Sharing out the kinetic energy in H₇⁶⁺ as a piece of the body-centred cubic lattice

Nuclei 1–7, each of charge 1, are fixed at (0,1,0), (0,1,2), (1,0,1), (1,2,1), (2,1,0), (3,0,1) and (3,2,1), in units of 1.2/√3. An electron in ℝ³, at distances r₁, …, r₇ from them, has H = −½Δ − 1/r₁ − … − 1/r₇ in atomic units. How well do fragments of fewer than 7 nuclei bound its ground energy E from below?

Bounds are rounded outwards (lower ones down, upper ones up). Gaps, and the percentages of them closed, come from the printed bounds.

The point group Cs makes the sites within {3,4} and {6,7} equivalent. The distances are
site | to 1 | to 2 | to 3 | to 4 | to 5 | to 6 | to 7
1 | 0 | 1.39 | 1.2 | 1.2 | 1.39 | 2.30 | 2.30
2 | 1.39 | 0 | 1.2 | 1.2 | 1.96 | 2.30 | 2.30
3 | 1.2 | 1.2 | 0 | 1.39 | 1.2 | 1.39 | 1.96
5 | 1.39 | 1.96 | 1.2 | 1.2 | 0 | 1.2 | 1.2
6 | 2.30 | 2.30 | 1.39 | 1.96 | 1.2 | 0 | 1.39

If H is an average of Hamiltonians with charges on fewer sites, E is at least the average of their ground energies, since H's ground state is a trial state for each of these fragments. If each fragment's weight is shared among its images under Cs, it's enough to match the total charges 1 on {1}, 1 on {2}, 2 on {3,4}, 1 on {5} and 2 on {6,7}. Single atoms do best with charge 7 each and the weights 1/7, 1/7, 2/7, 1/7 and 2/7, which gives E ≥ −24.5. For more sites, a search with linear programs picks weights, and charges in steps of 0.5. Beyond pairs it skips some sets of sites, favouring the most spread out. Pairs are certified in spheroidal coordinates, larger fragments by Birman–Schwinger.

With nearest-neighbour pairs:
−½Δ − 4/r₁ − 4/r₃ (sites 1.2 apart) ≥ −11.79, weight 1/4
−½Δ − 4/r₂ − 4/r₃ (sites 1.2 apart) ≥ −11.79, weight 1/4
−½Δ − 2/r₅ − 4/r₆ (sites 1.2 apart) ≥ −9.70, weight 1/2
The charges add up: (1/4)(4) = 1 on {1}; (1/4)(4) = 1 on {2}; (1/4)(4) + (1/4)(4) = 2 on {3,4}; (1/2)(2) = 1 on {5}; (1/2)(4) = 2 on {6,7}. So E ≥ −(1/4)(11.79) − (1/4)(11.79) − (1/2)(9.70) ≥ −10.75.

With all pairs:
−½Δ − 3.5/r₁ − 3.5/r₆ (sites 2.30 apart) ≥ −7.68, weight 2/7
−½Δ − 3.5/r₂ − 3.5/r₅ (sites 1.96 apart) ≥ −7.99, weight 2/7
−½Δ − 3.5/r₃ − 3.5/r₄ (sites 1.39 apart) ≥ −8.99, weight 1/7
−½Δ − 3.5/r₃ − 3.5/r₇ (sites 1.96 apart) ≥ −7.99, weight 2/7
The charges add up: (2/7)(3.5) = 1 on {1}; (2/7)(3.5) = 1 on {2}; (1/7)(7) + (2/7)(3.5) = 2 on {3,4}; (2/7)(3.5) = 1 on {5}; (2/7)(3.5) + (2/7)(3.5) = 2 on {6,7}. So E ≥ −(2/7)(7.68) − (2/7)(7.99) − (1/7)(8.99) − (2/7)(7.99) ≥ −8.05.

With triples:
−½Δ − 2/r₁ − 2.5/r₂ − 2.5/r₅ (sites 1.39, 1.39, 1.96 apart) ≥ −6.36, weight 225/1166
−½Δ − 2/r₁ − 2/r₃ − 2.5/r₇ (sites 1.2, 2.30, 1.96 apart) ≥ −5.37, weight 293/1166
−½Δ − 2.5/r₁ − 2/r₅ − 2.5/r₆ (sites 1.39, 2.30, 1.2 apart) ≥ −6.40, weight 26/583
−½Δ − 2.5/r₂ − 2/r₅ − 2/r₆ (sites 1.96, 2.30, 1.2 apart) ≥ −5.37, weight 41/1166
−½Δ − 3/r₂ − 2.5/r₅ − 2.5/r₆ ≥ −7.22, weight 167/1166
−½Δ − 2/r₃ − 2.5/r₄ − 2.5/r₆ (sites 1.39, 1.39, 1.96 apart) ≥ −6.36, weight 194/583
The charges add up: (225/1166)(2) + (293/1166)(2) + (26/583)(2.5) = 1 on {1}; (225/1166)(2.5) + (41/1166)(2.5) + (167/1166)(3) = 1 on {2}; (293/1166)(2) + (194/583)(4.5) = 2 on {3,4}; (225/1166)(2.5) + (26/583)(2) + (41/1166)(2) + (167/1166)(2.5) = 1 on {5}; (293/1166)(2.5) + (26/583)(2.5) + (41/1166)(2) + (167/1166)(2.5) + (194/583)(2.5) = 2 on {6,7}. So E ≥ −(225/1166)(6.36) − (293/1166)(5.37) − (26/583)(6.40) − (41/1166)(5.37) − (167/1166)(7.22) − (194/583)(6.36) ≥ −6.21.

With quadruples:
−½Δ − 2/r₁ − 2/r₂ − 2/r₅ − 2/r₆ (sites 1.39, 1.39, 2.30, 1.96, 2.30, 1.2 apart) ≥ −6.52, weight 13/71
−½Δ − 1.5/r₁ − 1.5/r₃ − 1.5/r₄ − 2/r₆ (sites 1.2, 1.2, 2.30, 1.39, 1.39, 1.96 apart) ≥ −5.27, weight 6/71
−½Δ − 2/r₁ − 1.5/r₃ − 2/r₄ − 2.5/r₆ ≥ −6.82, weight 18/71
−½Δ − 1.5/r₂ − 1.5/r₃ − 1.5/r₅ − 1.5/r₇ (sites 1.2, 1.96, 2.30, 1.2, 1.96, 1.2 apart) ≥ −4.75, weight 30/71
−½Δ − 2/r₃ − 2/r₄ − 1.5/r₆ − 2/r₇ (sites 1.39, 1.39, 1.96, 1.96, 1.39, 1.39 apart) ≥ −6.31, weight 4/71
The charges add up: (13/71)(2) + (6/71)(1.5) + (18/71)(2) = 1 on {1}; (13/71)(2) + (30/71)(1.5) = 1 on {2}; (6/71)(3) + (18/71)(3.5) + (30/71)(1.5) + (4/71)(4) = 2 on {3,4}; (13/71)(2) + (30/71)(1.5) = 1 on {5}; (13/71)(2) + (6/71)(2) + (18/71)(2.5) + (30/71)(1.5) + (4/71)(3.5) = 2 on {6,7}. So E ≥ −(13/71)(6.52) − (6/71)(5.27) − (18/71)(6.82) − (30/71)(4.75) − (4/71)(6.31) ≥ −5.74.

All 7 nuclei together, with 9 Sturmian shells each, give −5.3257 ≤ E ≤ −5.3177 in 1.5 s. Gaps are measured from −5.3177.
fragments | site sets tried | lower | gap/(−E) | previous gap closed | added time
atoms | 5 | −24.5 | 361% | – | –
nearest-neighbour pairs | 4 | −10.75 | 102% | 72% | 0.2 s
all pairs | 13 | −8.05 | 51% | 50% | 0.2 s
triples | 12 | −6.21 | 17% | 67% | 16 s
quadruples | 10 | −5.74 | 7.9% | 53% | 21 s

By weight, the chosen pairs are 1.98 apart, against 1.57 over all 21 pairs. Searching again without one pair and its equivalents takes −8.05 to −8.33 for {2,5}, −8.33 for {3,7}, −8.28 for {1,6} and −8.17 for {3,4}. The pair bound lets each fragment choose its own state, with these uncertified moments:
state | ⟨−½Δ⟩ | ⟨1/r⟩ at 1 | ⟨1/r⟩ at 2 | ⟨1/r⟩ at 3,4 | ⟨1/r⟩ at 5 | ⟨1/r⟩ at 6,7
{1,6}, charges 3.5, 3.5 | 5.97 | 1.95 | – | – | – | 1.95
{2,5}, charges 3.5, 3.5 | 5.80 | – | 1.97 | – | 1.97 | –
{3,4}, charges 3.5, 3.5 | 5.39 | – | – | 2.05 | – | –
{3,7}, charges 3.5, 3.5 | 5.80 | – | – | 1.97 | – | 1.97
all 7 | 1.2 | 0.915 | 0.801 | 1.11 | 1.15 | 0.737
On average they pay 5.79 of kinetic energy for 13.8 of attraction, where the real state pays 1.2 for 6.5.

The nuclei repel by at least 14.26, so the −10.75 from nearest-neighbour pairs, unlike the atoms' bound, puts this geometry above −0.5, the energy of hydrogen and 6 distant bare nuclei.